A sum of squares for a compass model on a graph of seven sites and eight bonds

Each site has a spin ½ with Pauli matrices X, Y, Z, and a string is a product of these. Enclose the lowest eigenvalue E₀ of
  (a) H = X₁X₂ − Z₂Z₃ − Z₂Z₄ − Y₂Y₅ − X₃X₆ − Y₄Y₆ − X₅X₆ + 3Z₆Z₇
  (b) H = −3Y₁Y₂ + Z₂Z₃ + X₂X₄ − 2X₂X₅ − 2X₃X₆ + Z₄Z₆ + Y₅Y₆ − 3X₆X₇

Bounds are rounded outwards (lower ones down, upper ones up). Unless stated otherwise, percentages come from the rounded numbers as printed.

(a) Giving each term its own lowest eigenvalue, E₀ ≥ −10. The aim is to write the energy as a constant plus squares A†A, whose means cannot be negative. In A†A, two strings with real coefficients leave a cross term only if they commute, and a relative factor i reverses that. Take
  A₁ = 4 − X₃X₆ − Y₄Y₆ − X₅X₆ + 3Z₆Z₇
    A₁² = 28 − 8X₃X₆ − 8Y₄Y₆ − 8X₅X₆ + 24Z₆Z₇ + 2X₃X₅
  A₂ = 5 − 4Z₃Z₄ − 3X₃X₅
    A₂² = 50 − 40Z₃Z₄ − 30X₃X₅
  A₃ = 5Y₂ − 2Y₅ − 2iX₁Z₂ − 2iX₂Z₃ − 2iX₂Z₄
    A₃†A₃ = 41 − 20Y₂Y₅ + 20X₁X₂ − 20Z₂Z₃ − 20Z₂Z₄ + 8Z₃Z₄
Let W = 15A₁² + A₂² + 6A₃†A₃, and compare it with the energy term by term:
operator | coefficient in W | in 120H
X₁X₂ | 6·20 = 120 | 120
Z₂Z₃ | 6·(−20) = −120 | −120
Z₂Z₄ | 6·(−20) = −120 | −120
Y₂Y₅ | 6·(−20) = −120 | −120
X₃X₆ | 15·(−8) = −120 | −120
Y₄Y₆ | 15·(−8) = −120 | −120
X₅X₆ | 15·(−8) = −120 | −120
Z₆Z₇ | 15·24 = 360 | 360
X₃X₅ | 15·2 − 30 = 0 | 0
Z₃Z₄ | −40 + 6·8 = 8 | 0
1 | 15·28 + 50 + 6·41 = 716 | 0
So 120H = W − 716 − 8Z₃Z₄. As ⟨W⟩ ≥ 0 and no string's mean exceeds 1 in size, E₀ ≥ (−716 − 8)/120 = −181/30 ≥ −6.0334.

For an upper bound, start from the uniform mixture with Z₂Z₃ = Z₂Z₄ = 1, Z₆Z₇ = −1. With c = cos θ and s = sin θ, U = exp(iθG/2) has U†PU = cP + i·sPG if P anticommutes with G. Apply U in turn for
  G = X₂Z₃Y₅, c₁ = 15/17, s₁ = 8/17
  G = X₁Y₂Z₃, c₂ = 15/17, s₂ = 8/17
  G = X₅Y₆Z₇, c₃ = 24/25, s₃ = 7/25
  G = Y₄X₆Z₇, c₄ = 24/25, s₄ = −7/25
Only products of the fixed strings have nonzero means in the starting state, so ⟨X₁X₂⟩ = −c₁s₂ = −120/289, ⟨Z₂Z₃⟩ = c₁c₂ = 225/289, ⟨Z₂Z₄⟩ = c₁c₂c₄ = 216/289, ⟨Y₂Y₅⟩ = s₁c₃ = 192/425, ⟨X₃X₆⟩ = 0, ⟨Y₄Y₆⟩ = −c₃s₄ = 168/625, ⟨X₅X₆⟩ = s₃ = 7/25, ⟨Z₆Z₇⟩ = −c₃c₄ = −576/625. This gives ⟨H⟩ = −120/289 − 225/289 − 216/289 − 192/425 − 168/625 − 7/25 + 3·(−576/625) ≤ −5.7065.

Hence −6.0334 ≤ E₀ ≤ −5.7065, a gap of 5.7% of the trial energy's depth below the spectrum's mean (at 0). Numerically (uncertified) E₀ ≈ −5.8940, so the upper bound has 57% of the slack. Of the unrounded lower bound's slack in the ground state, in shares rounded to add up, the squares in turn hold 35%, 30%, 28%, and the leftover terms 7%.

(b) Term by term, E₀ ≥ −14. Take
  A₁ = 5 − 2X₃X₆ + Z₄Z₆ + Y₅Y₆ − 3X₆X₇
    A₁² = 40 − 20X₃X₆ + 10Z₄Z₆ + 10Y₅Y₆ − 30X₆X₇ + 12X₃X₇
  A₂ = 4X₂ + X₄ − 2X₅ − 3iY₁Z₂ − iY₂Z₃
    A₂†A₂ = 31 + 8X₂X₄ − 16X₂X₅ − 24Y₁Y₂ + 8Z₂Z₃ − 4X₄X₅
Let W = 4A₁² + 5A₂†A₂:
operator | in W | in 40H
Y₁Y₂ | 5·(−24) = −120 | −120
Z₂Z₃ | 5·8 = 40 | 40
X₂X₄ | 5·8 = 40 | 40
X₂X₅ | 5·(−16) = −80 | −80
X₃X₆ | 4·(−20) = −80 | −80
Z₄Z₆ | 4·10 = 40 | 40
Y₅Y₆ | 4·10 = 40 | 40
X₆X₇ | 4·(−30) = −120 | −120
X₃X₇ | 4·12 = 48 | 0
X₄X₅ | 5·(−4) = −20 | 0
1 | 4·40 + 5·31 = 315 | 0
So 40H = W − 315 − 48X₃X₇ + 20X₄X₅. Thus E₀ ≥ (−315 − 48 − 20)/40 = −9.575.

For an upper bound, take these blocks side by side (unnormalized, with Z = 1 on ↑):
  3|↑↑↑⟩ + 3|↑↑↓⟩ + 2|↑↓↑⟩ + 2|↑↓↓⟩ − 2|↓↓↑⟩ − 2|↓↓↓⟩ on sites 1, 2 and 5, with ⟨X₂⟩ = ⟨Y₁Y₂⟩ = ⟨X₂X₅⟩ = 12/17, ⟨Z₂⟩ = 1/17, ⟨Y₅⟩ = 0
  |↑↑↑⟩ + |↑↓↓⟩ + |↓↑↓⟩ + |↓↓↑⟩ on sites 3, 6 and 7, with ⟨Z₃⟩ = ⟨Y₆⟩ = ⟨Z₆⟩ = 0, ⟨X₃X₆⟩ = ⟨X₆X₇⟩ = 1
  |↑⟩ − |↓⟩ on site 4, with ⟨X₄⟩ = −1, ⟨Z₄⟩ = 0
A term's mean is the product of its parts' means in the blocks. This gives ⟨H⟩ = −3·(12/17) + (12/17)·(−1) − 2·(12/17) − 2 − 3 = −157/17 ≤ −9.2352.

Hence −9.575 ≤ E₀ ≤ −9.2352, a gap of 3.7% of the trial energy's depth below the spectrum's mean (at 0). Numerically E₀ ≈ −9.4917, so the upper bound has 75% of the slack. The squares hold 23%, 40%, and the leftover terms 37%.